Frustrating spins 1/2 on a 10-site fragment of the kagome lattice

All 10 sites have spin s = 1/2. H = Σ J Sᵢ·Sⱼ over 13 bonds:
J = 3 on 2–5
J = 2 on 1–2, 2–4, 3–6, 5–6, 5–8, 6–7, 8–9, 8–10
J = x on 3–7, 4–5, 6–8, 9–10
As x rises from 0, bound the first point x* at which the ground state's total spin changes.

Bounds are rounded outwards (lower ones down, upper ones up), and the intercepts and slopes of the states' lines are rounded up. Percentages come from the printed bounds.

Write H = A + xB. For x ≤ 0, Lieb–Mattis applies to the sublattices {1,3,4,5,7,9,10} and {2,6,8}, of spins 7×1/2 = 7/2 and 3×1/2 = 3/2, so S = 2. Let E be the lowest energy with S = 2, and F that of the other 5 sectors. Certified diagonalization (<0.1 s) gives, at x = 0:
S | multiplets | energy ≥ | slope ⟨B⟩ ≤
0 | 42 | −6.791 | 0.675
1 | 90 | −7.343 | 0.707
2 | 75 | −7.636 | 0.832
3 | 35 | −4.375 | 0.928
4 | 9 | −0.927 | 0.851
5 | 1 | 4.749 | 1.001

Split B into solvable pieces:
  S₃·S₇ ≥ −(1/2)×(1/2 + 1) = −0.75; likewise S₉·S₁₀
  S₄·S₅ ≥ −(1/2)×(1/2 + 1) = −0.75
  S₆·S₈ ≥ −(1/2)×(1/2 + 1) = −0.75
So B ≥ −2×0.75 − 0.75 − 0.75 = −3. By Weyl, F ≥ −7.343 − 3x while E's state at x = 0 gives E ≤ −7.635 + 0.832x, so x* ≥ 0.292/3.832 ≥ 0.0762.

E and F are concave, so they lie above their chords and below their states' lines ⟨A⟩ + x⟨B⟩. The spin holds while one of E's lines is under F's chords, and has changed once one of F's lines is under E's chords. A coarse scan first finds the spin changed at x = 2, so start there.
x = 2: E ≥ −6.126 with line −7.431 + 0.653x, and F ≥ −7.617 (S = 0) with line −1.749 − 2.933x.
  −7.635 + 0.832x minus F's chord is −0.292 at 0 and 1.646 at 2, so x* ≥ 2×0.292/1.938 ≥ 0.30.
  −1.749 − 2.933x minus E's chord is 5.887 at 0 and −1.489 at 2, so x* ≤ 2×5.887/7.376 ≤ 1.60.
x = 1: E ≥ −6.838 with line −7.598 + 0.762x, and F ≥ −6.678 (S = 1) with line −7.296 + 0.619x.
  [0, 1] is safe: at worst, at 1, −6.836 < −6.678.
  −7.598 + 0.762x minus F's chord is −0.158 at 1 and 1.543 at 2, so x* ≥ 1 + 1×0.158/1.701 ≥ 1.09.
x = 1.3: E ≥ −6.613 with line −7.566 + 0.734x, and F ≥ −6.562 (S = 1) with line −6.828 + 0.206x.
  [1, 1.3] is safe: at worst, at 1.3, −6.611 < −6.562.
  −7.566 + 0.734x minus F's chord is −0.0498 at 1.3 and 1.519 at 2, so x* ≥ 1.3 + 0.7×0.0498/1.5688 ≥ 1.322.
  −6.828 + 0.206x minus E's chord is 0.0528 at 1.3 and −0.29 at 2, so x* ≤ 1.3 + 0.7×0.0528/0.3428 ≤ 1.408.
x = 1.45: E ≥ −6.504 with line −7.546 + 0.719x, and F ≥ −6.587 (S = 0) with line −5.883 − 0.484x.
  −7.546 + 0.719x minus F's chord is −0.0493 at 1.3 and 0.08355 at 1.45, so x* ≥ 1.3 + 0.15×0.0493/0.13285 ≥ 1.355.
  −5.883 − 0.484x minus E's chord is 0.1008 at 1.3 and −0.0808 at 1.45, so x* ≤ 1.3 + 0.15×0.1008/0.1816 ≤ 1.384.
x = 1.37: E ≥ −6.5618 with line −7.5577 + 0.727x, and F ≥ −6.5491 (S = 1) with line −6.7688 + 0.1605x.
  [1.3, 1.37] is safe: at worst, at 1.37, −6.561 < −6.550.
  −7.5577 + 0.727x minus F's chord is −0.01261 at 1.37 and 0.08345 at 1.45, so x* ≥ 1.37 + 0.08×0.01261/0.09606 ≥ 1.3805.
  −5.883 − 0.484x minus E's chord is 0.01572 at 1.37 and −0.0808 at 1.45, so x* ≤ 1.37 + 0.08×0.01572/0.09652 ≤ 1.3831.

So 1.3805 ≤ x* ≤ 1.3831. The width is 0.19% of the lower end, and Weyl's bound reached 5.5% of that end. To first order in x, S = 1 would cross at (−7.343 + 7.636)/(0.832 − 0.707) ≈ 2.34. Classical spins start to cant near 1.00. Further diagonalization finds a ground state with S = 0 at x = 1.39, 2, 3, 4, 6, 10 and 20.